Two-electron density-matrix bounds for doublet PtF, (9e, 9o)

The bond length is set to 1.89 Å. H is the Coulomb Hamiltonian of 9 electrons in the 9 natural orbitals of a ²A₁ CASSCF/def2-TZVP (core potential on Pt) solution, with 9 inner orbitals (5 a₁, 2 b₁, 2 b₂) kept full. This finite model is defined by its integrals in double precision, and its lower bounds say nothing about the continuum.

Orbitals (C2v labels; main atomic weights; outer means beyond the valence shells):
1 (b₂), 2 (b₁): Pt 5dπ
3 (a₂): Pt 5dδ
4 (a₁): Pt 5d
5 (a₁): on Pt; Pt 5d 74%, Pt 6s 21%
6 (b₁), 7 (a₁), 8 (b₂): outer Pt f
9 (a₂): outer Pt fδ

The determinant Φ with occupations |222210000⟩ and unpaired spins up lies at −217.8598 hartree. E is H's lowest doublet eigenvalue, in millihartree (mEh) from there, and −E will be called the correlation energy. How closely does each positivity condition bound E, and what does it forbid?

Energy bounds are rounded outwards (lower ones down, upper ones up). The gaps and percentages that follow come from the printed numbers, and are rounded down where marked ≥.

⟨H⟩ is linear in the one- and two-electron density matrices (the moments), so its minimum under conditions that every state obeys is a lower bound, here certified in interval arithmetic. The minimizing moments are called the optimum. With annihilators a, occupations n = a†a and their total N, ⟨B†B⟩ ≥ 0 for any linear combination B of monomials aa (D), a†a† (Q) or a†a (G). For aaa (T1) or a†aa (T2), the three-electron terms cancel in ⟨B†B + BB†⟩ ≥ 0. T2′ is ⟨B†B + CC†⟩ ≥ 0, where C is of type a†aa and B adds single annihilators to it. The moments are averaged over the doublet (Ψ's below, too), and obey the sum rules ⟨S²⟩ = 3/4 and ⟨X(N − 9)⟩ = 0 for X = 1 or a†a. So the 9 electrons form 12 singlet and 24 triplet pairs, as do the 9 holes. The 486 distinct moments fill blocks of these sizes.
operators | A₁ | A₂ | B₁ | B₂
D, Q, spin 0 | 15 | 10 | 10 | 10
D, Q, spin 1 | 6 | 10 | 10 | 10
G, spin 0 | 21 | 20 | 20 | 20
G, spin 1 | 21 | 20 | 20 | 20
T1, spin 1/2 | 60 | 60 | 60 | 60
T1, spin 3/2 | 18 | 22 | 22 | 22
T2, spin 1/2 | 183 | 182 | 182 | 182
T2, spin 3/2 | 78 | 82 | 82 | 82

H couples Φ by V = 200 mEh to a function with occupations |221111010⟩ that lies Δ = 3215 above it, so those two alone reach about Δ/2 − √(V² + Δ²/4) = −12. Full CI (2,220 ²A₁ functions) gives a state Ψ with the leading weights |222210000⟩ 0.984, |221111010⟩ 0.0027, |212111100⟩ 0.0025, |222012000⟩ 0.0018, |211210110⟩ 0.0013, |112210101⟩ 0.00087 and occupations 1.997, 1.992, 1.992, 1.987, 1.000, 0.010, 0.008, 0.008, 0.006. Ψ proves E ≤ −62.1698 and is numerically exact, so a lower bound's gap to that is its own slack. Among cheaper upper bounds, CISD (119 functions) gives −61.11, CISDT (539 functions) gives −61.12 and CISDTQ (1,299 functions) gives −62.1627, with excitations counted by orbital occupations.

In the ladder, Pauli caps each spin orbital at one electron. An eigenvalue is the least value of a condition's mean square over B with coefficients of norm 1, and the last column has those below −10⁻⁵ of the next two conditions, at each optimum.
conditions | E ≥ | gap | gap over −E | seconds | eigenvalues
D | −1404 | 1341.8302 | 2158% | 0.1 | Q −1.6, G −7.9
D+Pauli | −1364 | 1301.8302 | 2094% | 0.3 | Q −1.0, G −6.0
DQ | −465 | 402.8302 | 648% | 0.4 | G −0.79, T1 −0.10
DG | −108.8 | 46.6302 | 75% | 0.4 | Q −0.38, T1 −0.38
DQG | −74.29 | 12.1202 | 19% | 0.5 | T1 −0.0041, T2 −0.0043
DQG+T1 | −69.61 | 7.4402 | 12% | 1.1 | T2 −0.0040, T2′ −0.0047
DQG+T2 | −65.13 | 2.9602 | 4.8% | 5.9 | T1 −0.0012, T2′ −0.00064
DQG+T1+T2 | −64.79 | 2.6202 | 4.2% | 6.8 | T2′ −0.00058
DQG+T1+T2′ | −62.3538 | 0.1840 | 0.30% | 7.0 | –

D alone lets orbital 2 [Pt 5dπ] hold 2.64 electrons, and Pauli closes 3.0% of the D gap.

The D+Pauli optimum violates Q, for example on orbital 1 [Pt 5dπ]. For B = a†₁↑a†₁↓, B†B = (1−n₁↑)(1−n₁↓) = 1 − n₁↑ − n₁↓ + n₁↑n₁↓ has the rounded mean 0.000 in Ψ, but −1.000 in that optimum. In all, Q closes 69% of the D+Pauli gap. Imposing this inequality alone gives E ≥ −1316, or 5.3% of the gain from Q.

The DQ optimum violates G, for example on orbitals 1 [Pt 5dπ] and 3 [Pt 5dδ]. Take B₁ = a†₃↓a₁↓ and B₂ = a†₁↑a₃↑.
rounded mean of | Ψ | DQ
B₁†B₁ = n₁↓(1−n₃↓) = n₁↓ − n₁↓n₃↓ | 0.004 | −0.008
B₂†B₂ = (1−n₁↑)n₃↑ = n₃↑ − n₁↑n₃↑ | 0.001 | −0.008
B₁†B₂ = a†₁↓a₃↓a†₁↑a₃↑ = a†₁↑a†₁↓a₃↓a₃↑ | 0.000 | 0.020
The last column's −0.008 for B₁ is already impossible, and the cross term makes it worse. For B = B₁ − B₂, ⟨B†B⟩ = −0.008 − 0.008 − 2×0.020 = −0.056, against 0.005 in Ψ. In all, G closes 97% of the DQ gap. Imposing this 2×2 block alone gives E ≥ −462, or 0.8% of the gain from G. All of G on these 2 orbitals gives E ≥ −461, or 1.0% of that gain.

The DG optimum violates Q, for example on orbital 4 [Pt 5d]. For B = a†₄↑a†₄↓, B†B = (1−n₄↑)(1−n₄↓) = 1 − n₄↑ − n₄↓ + n₄↑n₄↓ has the mean 0.003 in Ψ, but −0.073 in that optimum. In all, Q closes 74% of the DG gap. Imposing this inequality alone gives E ≥ −108.6, or 0.6% of the gain from Q.

The DQG optimum violates T1, for example on orbitals 4 [Pt 5d], 5 [on Pt] and 6 [outer Pt f]. For B = a₆↑a₅↓a₄↑ (braces are anticommutators), {B†, B} = n₄↑n₅↓n₆↑ + (1−n₄↑)(1−n₅↓)(1−n₆↑) = 1 − n₄↑ − n₅↓ − n₆↑ + n₄↑n₅↓ + n₄↑n₆↑ + n₅↓n₆↑ has the mean 0.0009 in Ψ, but −0.0015 in that optimum. In all, T1 closes 39% of the DQG gap. Imposing this inequality alone gives E ≥ −74.26, or 0.6% of the gain from T1. All of T1 on these 3 orbitals gives E ≥ −74.23, or 1.3% of that gain.

The DQG optimum violates T2, for example on orbitals 3 [Pt 5dδ] and 8 [outer Pt f]. For B = a†₈↓a₈↑a₃↑, {B†, B} = n₃↑n₈↑(1−n₈↓) + (1−n₃↑)(1−n₈↑)n₈↓ = n₈↓ + n₃↑n₈↑ − n₃↑n₈↓ − n₈↑n₈↓ has the mean 0.0005 in Ψ, but −0.0013 in that optimum. In all, T2 closes 76% of the DQG gap. Imposing this inequality alone gives E ≥ −74.14, or 1.6% of the gain from T2. All of T2 on these 2 orbitals gives E ≥ −74.14, or 1.6% of that gain.

The DQG+T1 optimum violates T2, for example on orbitals 1, 2 [Pt 5dπ], 7 [outer Pt f] and 9 [outer Pt fδ]. Take B₁ = a†₉↓a₇↑a₁↑ and B₂ = a†₉↓a₉↑a₂↑.
rounded mean of | Ψ | DQG+T1
{B₁†, B₁} = n₁↑n₇↑(1−n₉↓) + (1−n₁↑)(1−n₇↑)n₉↓ = n₉↓ + n₁↑n₇↑ − n₁↑n₉↓ − n₇↑n₉↓ | 0.00367 | 0.00393
{B₂†, B₂} = n₂↑n₉↑(1−n₉↓) + (1−n₂↑)(1−n₉↑)n₉↓ | 0.00168 | 0.00056
{B₁†, B₂} = [(1−n₉↓) + n₉↓]a†₁↑a†₇↑a₉↑a₂↑ = a†₁↑a†₇↑a₉↑a₂↑ | −0.00188 | −0.00199
In the last column the cross term's size exceeds the Cauchy–Schwarz limit √(0.00393×0.00056) = 0.00148. For B = B₁ + 2B₂, ⟨B†B + BB†⟩ = 0.00393 + 4×0.00056 − 4×0.00199 = −0.00179, against 0.00287 in Ψ. In all, T2 closes 65% of the DQG+T1 gap. Imposing this 2×2 block alone gives E ≥ −69.51, or 2.1% of the gain from T2. All of T2 on these 4 orbitals gives E ≥ −69.39, or 4.6% of that gain.

T2′ closes 93% of the DQG+T1+T2 gap. Its eigenvalue −0.00058 at that optimum belongs to B = 0.98 a₉↑ + …

The optima's moments, here and above, are uncertified. In this selection, n with no arrow counts both spins, and S is an orbital's spin.
rounded mean of | Ψ | DQG+T1+T2′ | DQG+T1 | DQG | DQ
n₁ | 1.997 | 1.996 | 1.992 | 1.988 | 1.935
n₂ | 1.992 | 1.991 | 1.987 | 1.986 | 1.935
n₃ | 1.992 | 1.990 | 1.987 | 1.982 | 1.935
n₄ | 1.987 | 1.986 | 1.983 | 1.981 | 1.921
n₅ | 1.000 | 1.003 | 1.014 | 1.024 | 1.019
n₆ | 0.010 | 0.010 | 0.012 | 0.012 | 0.065
n₇ | 0.008 | 0.008 | 0.009 | 0.010 | 0.063
n₈ | 0.008 | 0.008 | 0.009 | 0.010 | 0.062
n₉ | 0.006 | 0.006 | 0.006 | 0.008 | 0.065
a†₆↑a†₆↓a₄↓a₄↑ | −0.042 | −0.043 | −0.051 | −0.054 | −0.173
a†₇↑a†₇↓a₂↓a₂↑ | −0.028 | −0.028 | −0.038 | −0.043 | −0.171
a†₈↑a†₈↓a₃↓a₃↑ | −0.028 | −0.028 | −0.037 | −0.042 | −0.170
S₄·S₆ | −0.004 | −0.004 | −0.003 | −0.003 | 0.001

So −62.3538 ≤ E ≤ −62.1698. CISD provably holds at least 61.11/74.29 ≥ 82.2% of the correlation energy by DQG, and 61.11/62.3538 ≥ 98.0% by DQG+T1+T2′.